Choosing moments to bound the energy of a C₁₁H₁₁ radical with one hexagon in the Hubbard model

The molecule is C₁₁H₁₁, with the SMILES [CH2]c1cc(C=C)cc(C=C)c1. Its 11 carbons, numbered in that order, have one π orbital each, and the 11 bonds are 1–2–3–4–5–6, 7–8–9–10, 2–11, 4–7 and 8–11. The Hamiltonian is H = −t Σ hᵢⱼ + U Σ nᵢ↑nᵢ↓, where hᵢⱼ = Σσ (c†ᵢσ cⱼσ + h.c.) hops along a bond. Here t = 1 and U = 8, so energies are in units of t.

E₀ is the lowest energy of this finite lattice model with 11 π electrons. Which of 11 families of constraints raise a lower bound on it most cheaply?

Bounds are rounded outwards (lower ones down, upper ones up). Unless stated otherwise, gaps and percentages come from the printed numbers.

The Hückel levels are ±2.272, ±1.618, ±1.492, ±0.780, ±0.618 and 0, so 11 free electrons leave an open shell, with one in the orbital at 0, at a total of −13.56. With the interaction, the best determinant found gives E₀ ≤ −2.6962, and a Lanczos vector of spin 1/2 over 213,444 determinants gives E₀ ≤ −3.5597. Their difference, 0.8635, serves as the correlation energy.

A ground state chosen with total Sᶻ = ½ makes the matrix ⟨A†B⟩ positive semidefinite for A, B in any list of operators, and has ⟨A†(Σnᵢ − 11)⟩ = ⟨A†(Sᶻ − ½)⟩ = 0, so the least ⟨H⟩ under these conditions is a lower bound. The first list has 1, cᵢσ, nᵢ, nᵢ↑nᵢ↓, cᵢ↑cᵢ↓, the spins Sᵢ and their adjoints. Averaging over particle–hole conjugation and the symmetry (3↔11, 4↔8, 5↔9, 6↔10) leaves 258 unknown moments, and the bound is −13.5622, which up to rounding is no better than dropping the interaction. No state has the optimal moments found. They make atom 5 empty, single and double with probabilities p₀ = 0.000, p₁ = 1.000 and p₂ = 0.000, for which Cauchy–Schwarz limits √(⟨h₄₅⟩² + ⟨h₅₆⟩²) to √(8p₁)(√p₀ + √p₂) = 0.00, yet they have √(0.804² + 1.827²) = 2.00.

At atom 2 the equations of motion are
  [c₂↑, H] = −c₁↑ − c₃↑ − c₁₁↑ + 8n₂↓c₂↑,
  [n₂↓c₂↑, H] = 8n₂↓c₂↑ − (n₂↓c₁↑ − S⁻₂c₁↓ + c†₁↓c₂↑c₂↓) − (n₂↓c₃↑ − S⁻₂c₃↓ + c†₃↓c₂↑c₂↓) − (n₂↓c₁₁↑ − S⁻₂c₁₁↓ + c†₁₁↓c₂↑c₂↓).
They suggest some of these 11 candidates, each taken together with adjoints, spin-rotated images and i ↔ j:
- Hubbard operators: nᵢ↓cᵢ↑ on the 11 atoms
- bond hops: c†ᵢσ cⱼσ′ on the 11 bonds
- bond pairs: cᵢσ cⱼσ′ on the 11 bonds
- spin-dressed electrons: Sᶻᵢcⱼ↑ + S⁻ᵢcⱼ↓ on the 11 bonds
- charge-dressed electrons: nᵢcⱼ↑ on the 11 bonds
- pair-dressed holes: c†ⱼ↓cᵢ↑cᵢ↓ on the 11 bonds
- assisted hops: Σσ (nᵢ,−σ − ½)c†ᵢσ cⱼσ on the 11 bonds
- spin-dressed Hubbard operators: Sᶻᵢ(nⱼ↓ − ½)cⱼ↑ + S⁻ᵢ(nⱼ↑ − ½)cⱼ↓ on the 11 bonds
- distant spin dressings: Sᶻᵢcₖ↑ + S⁻ᵢcₖ↓ on the 14 pairs i, k two bonds apart
- two-site density matrices: ρ ⪰ 0 on the 11 bonds
- three-site density matrices: ρ ⪰ 0 on the 14 connected triples

Each round tries every candidate left. The table gives the share of the remaining gap that it closes, and in brackets the moments that it adds. Of those that close at least 2% and a third of the round's largest share, the best per added moment is kept. A row ends when its family is kept. We stop after six rounds. Figures for sets whose bounds aren't printed use unrounded values.

candidate | round 1 | round 2 | round 3 | round 4 | round 5 | round 6
Hubbard operators | 90% (89) | 78% (71)
bond hops | 87% (376) | 73% (364) | 5% (364) | 16% (328) | 0.1% (328) | 0% (276)
bond pairs | 73% (152) | 51% (140) | 0% (140) | 0% (132) | 0% (132) | 0% (102)
spin-dressed electrons | 0% (241) | 42% (223) | 57% (323)
charge-dressed electrons | 81% (227) | 60% (209) | 17% (309) | 4% (479) | 6% (657) | 6% (557)
pair-dressed holes | 63% (215) | 24% (203) | 6% (303) | 3% (487) | 6% (665) | 7% (557)
assisted hops | 67% (334) | 54% (316) | 0.1% (316) | 1% (316) | 0% (302) | 0.1% (242)
spin-dressed Hubbard operators | 0.2% (255) | 17% (237) | 49% (323) | 60% (473)
distant spin dressings | 0% (324) | 26% (324) | 17% (428) | 55% (710) | 45% (944) | 22% (888)
two-site density matrices | 55% (18)
three-site density matrices | 89% (662) | 75% (644) | 33% (622) | 46% (528) | 33% (448)

round | added | moments | largest block | seconds for the kept set | E₀ ≥ | gap/correlation energy
1 | two-site density matrices | 276 | 14 | 0.1 | −8.1023 | 526%
2 | Hubbard operators | 347 | 14 | 0.1 | −4.5537 | 115%
3 | spin-dressed electrons | 670 | 26 | 0.3 | −3.9834 | 49%
4 | spin-dressed Hubbard operators | 1143 | 38 | 0.8 | −3.7305 | 20%
5 | three-site density matrices | 1591 | 38 | 2.2 | −3.6734 | 13%
6 | distant spin dressings | 2479 | 52 | 8.0 | −3.6480 | 10%

The spin-dressed electrons work together with the two-site density matrices: they raise the bound by under 0.001 in round 1, but by 1.888 in round 2. Once the Hubbard operators are in, the gain from three-site density matrices falls from 3.418 to 0.326. Leaving one family out of the final set multiplies its gap by 1.00 (two-site density matrices), 3.9 (Hubbard operators), 2.2 (spin-dressed electrons), 2.0 (spin-dressed Hubbard operators), 1.07 (three-site density matrices) and 1.29 (distant spin dressings).

Here are some uncertified moments of the optima found, beside the symmetry-averaged trial state's. Some spin correlations are left out.

moment | round 1 | round 2 | round 6 | trial state
⟨n₁↑n₁↓⟩ | 0.026 | 0.020 | 0.019 | 0.020
⟨n₂↑n₂↓⟩ | 0.051 | 0.058 | 0.051 | 0.050
⟨n₃↑n₃↓⟩ | 0.050 | 0.038 | 0.038 | 0.036
⟨n₄↑n₄↓⟩ | 0.050 | 0.057 | 0.050 | 0.049
⟨n₅↑n₅↓⟩ | 0.047 | 0.041 | 0.038 | 0.037
⟨h₁₂⟩ | 0.688 | 0.716 | 0.615 | 0.634
⟨h₂₃⟩ | 1.192 | 0.723 | 0.587 | 0.551
⟨h₃₄⟩ | 1.179 | 0.704 | 0.658 | 0.641
⟨h₄₅⟩ | 1.169 | 0.725 | 0.458 | 0.430
⟨h₄₇⟩ | 1.060 | 0.714 | 0.633 | 0.605
⟨S₁·S₂⟩ | – | – | −0.390 | −0.414
⟨S₂·S₃⟩ | – | – | −0.337 | −0.311
⟨S₃·S₄⟩ | – | – | −0.411 | −0.403
⟨S₄·S₅⟩ | – | – | −0.218 | −0.195

The mean occupations per one-electron orbital, each rounded on its own, are:

level | round 1 | round 2 | round 6 | trial state
−2.272 | 1.975 | 1.752 | 1.620 | 1.608
−1.618 | 1.925 | 1.621 | 1.521 | 1.502
−1.492 | 1.889 | 1.583 | 1.490 | 1.472
−0.780 | 1.737 | 1.339 | 1.374 | 1.370
−0.618 | 1.756 | 1.271 | 1.320 | 1.316
0.000 | 1.000 | 1.000 | 1.000 | 1.000
0.618 | 0.244 | 0.729 | 0.680 | 0.684
0.780 | 0.263 | 0.661 | 0.626 | 0.630
1.492 | 0.111 | 0.417 | 0.510 | 0.528
1.618 | 0.075 | 0.379 | 0.479 | 0.498
2.272 | 0.025 | 0.248 | 0.380 | 0.392

With the multipliers checked in interval arithmetic, the families kept give −3.6480 ≤ E₀ ≤ −3.5597. For other values of U, here is the bracket with the first list and Hubbard operators, and the share of it that one more family closes.

U | 1 | 2 | 4 | 16
E₀ ≤ | −11.128 | −9.120 | −6.260 | −1.851
E₀ ≥ | −11.268 | −9.540 | −7.146 | −2.540
bond hops | 3% | 3% | 4% | 1%
bond pairs | 0% | 0% | 0% | 0.4%
spin-dressed electrons | 57% | 59% | 56% | 61%
charge-dressed electrons | 30% | 23% | 19% | 14%
pair-dressed holes | 18% | 12% | 7% | 3%
assisted hops | 0% | 0% | 0% | <0.1%
spin-dressed Hubbard operators | 17% | 18% | 25% | 63%
distant spin dressings | 40% | 35% | 26% | 9%
two-site density matrices | 0.3% | 0.4% | 0.4% | 1%
three-site density matrices | 21% | 22% | 26% | 42%